Whole electrons as constraints: the peroxynitrite ion (OONO⁻) as the N–O3 bond stretches, (8e, 7o)

The model geometry is planar Cs, with these bond lengths in Å: O1–O2 1.35; N–O2 1.33; N–O3 1.21. Angles: O1–O2–N 118°, O3–N–O2 116°. Dihedral: O1–O2–N–O3 0°. From there N–O3 is set to r = 1.21, 2.4, 3 and 3.9 Å, the pieces moving rigidly. At each point H is the Coulomb Hamiltonian of 8 electrons in the 7 active orbitals of a ¹A′ CASSCF/def2-SVP solution, with 12 inner orbitals (11 a′, 1 a″) kept full. This finite model is defined by its integrals in double precision, and its lower bounds say nothing about the continuum.

The active orbitals are rotated to diagonalize their Löwdin population on one side of the bond, A (O1, O2 and N), assigned to A if that exceeds ½, and made natural within each side. At 3.9 Å, A has orbitals 1, 2, 3, 4 and 5 of these (Cs labels):
1 (a″): π(O1–O2, N–O2); O2 2p 64%, O1 2p 26%
2 (a′): σ(O1–O2); O2 2p 49%, O1 2p 40%
3 (a″): π*(N–O2); N 2p 73%, O2 2p 22%
4 (a′): N 2p
5 (a′): σ*(O1–O2); O1 2p 52%, O2 2p 27%
6 (a′): O3 2p
7 (a″): O3 2pπ

E(r) is H's lowest singlet eigenvalue, in millihartree (mEh) from −278.694 hartree, and the stretching energy is E(3.9 Å) − E(1.21 Å). Do the density-matrix lower bounds share out fractions of an electron, and what does it buy to forbid that?

Energy bounds are rounded outwards (lower ones down, upper ones up). The gaps and percentages that follow come from the printed numbers.

⟨H⟩ is linear in the one- and two-electron density matrices (the moments), so its minimum under conditions that every state obeys is a lower bound, here certified in interval arithmetic. The minimizing moments are called the optimum. With annihilators a, occupations n = a†a and their total N, ⟨B†B⟩ ≥ 0 for any linear combination B of monomials aa (D), a†a† (Q) or a†a (G). For aaa (T1) or a†aa (T2), the three-electron terms cancel in ⟨B†B + BB†⟩ ≥ 0. The moments are spin-invariant, and obey the sum rules ⟨X(N − 8)⟩ = ⟨XS_z⟩ = 0 for X = 1 or a†a.

A count K, meaning a sum of occupations with integer coefficients, has integer eigenvalues, so ⟨(K − j)(K − j − 1)⟩ ≥ 0 for every whole j. This cut is linear in the moments. It says that if ⟨K⟩ has the fractional part f, then K's variance is at least f(1 − f), where G only asks for 0.

Full CI gives a numerically exact trial state Ψ, and a stretching energy of 175.539 mEh. Each lower bound below is followed by its gap to the trial energy, as a share of that. N_A counts the active electrons on A, and is listed by its mean and variance (rounded and uncertified). A ! marks a variance that no state could have.
r | E ≤ | N_A in Ψ | E ≥ by DQG | its N_A | E ≥ by DQG+T1+T2 | its N_A
1.21 Å | −0.142 | 5.629, 0.589 | −8.28 (4.6%) | 5.626, 0.570 | −0.575 (0.25%) | 5.629, 0.587
2.4 Å | 170.56 | 5.962, 0.052 | 152.26 (10%) | 5.848, 0.049 ! | 164.80 (3.3%) | 5.878, 0.048 !
3 Å | 174.099 | 5.995, 0.006 | 158.75 (8.7%) | 5.865, 0.008 ! | 168.94 (2.9%) | 5.894, 0.007 !
3.9 Å | 175.397 | 6.000, 0.000 | 157.77 (10%) | 5.848, 0.001 ! | 167.79 (4.3%) | 5.874, 0.001 !
So at 3.9 Å, DQG and DQG+T1+T2 share the charge between the sides as no state or mixture of states could.

At 3.9 Å, Ψ has the leading weights |2211011⟩ 0.978, |2011211⟩ 0.016, |1121111⟩ 0.0041, |2110211⟩ 0.0011 (digits are occupations), and the mean occupations 2.00, 1.96, 1.00, 1.00, 0.04, 1.00, 1.00. The DQG optimum has 1.98, 1.95, 0.92, 0.96, 0.05, 1.07, 1.08. A search over coefficients 0 and ±1 now adds, at first one at a time, cuts that are violated by over 0.001 (n with no arrow counts both spins). Each line describes the optimum under the cuts above it, only the first few are shown, and a sum marked ≈ was taken before rounding. From DQG, each line's cut is the best of up to six tried, except an opening one for N_A.

From DQG, where E ≥ 157.77:
K = N_A = n₁ + n₂ + n₃ + n₄ + n₅ has the mean 1.976 + 1.950 + 0.919 + 0.959 + 0.045 ≈ 5.848 and, from its terms' variances and covariances, the variance 0.039 + 0.088 + 0.077 + 0.045 + 0.084 + 2(0.023 − 0.020 − 0.007 − 0.031 − 0.020 − 0.007 − 0.081 − 0.047 + 0.014 + 0.011) ≈ 0.001, below 0.848×0.152 = 0.129 (in Ψ, 6.000 and 0.000). Imposing ⟨(K − 5)(K − 6)⟩ ≥ 0 gives E ≥ 170.21, with 71% of the gap closed.
K = n₁↑ + n₂↓ + n₃↑ + n₄↑ + n₅↓ + n₆↑ + n₇↑ − n₁↓ − n₂↑ − n₃↓ − n₄↓ − n₅↑ − n₆↓ has the mean 0.500 and the variance 0.236, below 0.500×0.500 = 0.250 (in Ψ, 0.500 and 0.259). Imposing ⟨K(K − 1)⟩ ≥ 0 gains next to nothing.
K = n₁↑ + n₂↓ + n₃↑ + n₄↑ + n₅↓ + n₆↑ + n₇↑ − n₁↓ − n₂↑ − n₃↓ − n₄↓ − n₅↑ − n₇↓ has the mean 0.500 and the variance 0.235, below 0.500×0.500 = 0.250 (in Ψ, 0.500 and 0.259). Imposing ⟨K(K − 1)⟩ ≥ 0 gives E ≥ 170.36, with 71% of the gap closed so far.

From DQG+T1+T2, where E ≥ 167.79:
K = N_A = n₁ + n₂ + n₃ + n₄ + n₅ has the mean 5.874 and the variance 0.001, below 0.874×0.126 = 0.110 (in Ψ, 6.000 and 0.000). Imposing ⟨(K − 5)(K − 6)⟩ ≥ 0 gives E ≥ 175.256, with 98% of the gap closed.

At 2.4 Å, the orbitals are 1 [π(O1–O2, N–O2), a″], 2 [σ(O1–O2), a′], 3 [π*(N–O2), a″], 4 [N 2p, a′], 5 [σ*(O1–O2), a′], 6 [O3 2p, a′] and 7 [O3 2pπ, a″], with the first 5 on A. Ψ has the leading weights |2211011⟩ 0.923, |2210021⟩ 0.036, |2011211⟩ 0.015, |2201012⟩ 0.0077, and the mean occupations 1.99, 1.96, 1.00, 0.97, 0.04, 1.03, 1.01. The DQG optimum has 1.98, 1.95, 0.93, 0.95, 0.05, 1.08, 1.07.

From DQG, where E ≥ 152.26:
K = N_A = n₁ + n₂ + n₃ + n₄ + n₅ has the mean 1.979 + 1.952 + 0.927 + 0.945 + 0.045 ≈ 5.848 and, from its terms' variances and covariances, the variance 0.035 + 0.086 + 0.070 + 0.083 + 0.083 + 2(0.021 − 0.016 − 0.009 − 0.028 − 0.017 − 0.007 − 0.082 − 0.041 + 0.014 + 0.010) ≈ 0.049, below 0.848×0.152 = 0.129 (in Ψ, 5.962 and 0.052). Imposing ⟨(K − 5)(K − 6)⟩ ≥ 0 gives E ≥ 156.59, with 24% of the gap closed.
K = n₄ + n₆ − n₁↑ − n₃ has the mean 0.060 and the variance 0.029, below 0.060×0.940 = 0.056 (in Ψ, 0.008 and 0.018). Imposing ⟨K(K − 1)⟩ ≥ 0 gives E ≥ 156.69, with 24% of the gap closed so far.
K = n₄ + n₆ + n₇ has the mean 3.047 and the variance 0.029, below 0.047×0.953 = 0.045 (in Ψ, 3.010 and 0.014). Imposing ⟨(K − 3)(K − 4)⟩ ≥ 0 gives E ≥ 156.98, with 26% of the gap closed so far.

From DQG+T1+T2, where E ≥ 164.80:
K = N_A = n₁ + n₂ + n₃ + n₄ + n₅ has the mean 5.878 and the variance 0.048, below 0.878×0.122 = 0.107 (in Ψ, 5.962 and 0.052). Imposing ⟨(K − 5)(K − 6)⟩ ≥ 0 gives E ≥ 167.26, with 43% of the gap closed.
K = n₄ + n₆ + n₇ has the mean 3.0315 and the variance 0.0274, below 0.0315×0.9685 = 0.0305 (in Ψ, 3.0097 and 0.0136). Imposing ⟨(K − 3)(K − 4)⟩ ≥ 0 gives E ≥ 167.29, with 43% of the gap closed so far.

The lower bounds after up to 26 such cuts each (at most 12 a round), with the share of each gap that the cut for N_A alone closes, and that all of them close (– if the search found none violated by over 0.001 at the start, or there was no gap):
r | DQG and cuts | N_A alone | all cuts | DQG+T1+T2 and cuts | N_A alone | all cuts
1.21 Å | −7.63 (4.3%) | – | 8.0% | −0.575 (0.25%) | – | –
2.4 Å | 157.17 (7.6%) | 24% (E ≥ 156.59) | 27% | 167.30 (1.9%) | 43% (E ≥ 167.26) | 43%
3 Å | 167.32 (3.9%) | 55% (E ≥ 167.15) | 56% | 173.546 (0.32%) | 88% (E ≥ 173.461) | 89%
3.9 Å | 170.60 (2.7%) | 71% (E ≥ 170.21) | 73% | 175.256 (0.080%) | 98% (E ≥ 175.256) | 98%

At 3.9 Å, DQG with cuts (5.5 s, the whole search included) is tighter than DQG+T1+T2 without (2.1 s). In this orbital space the stretching energy is at least 157.77 − (−0.142) = 157.912 mEh by DQG, and at least 175.256 − (−0.142) = 175.398 by DQG+T1+T2 and cuts.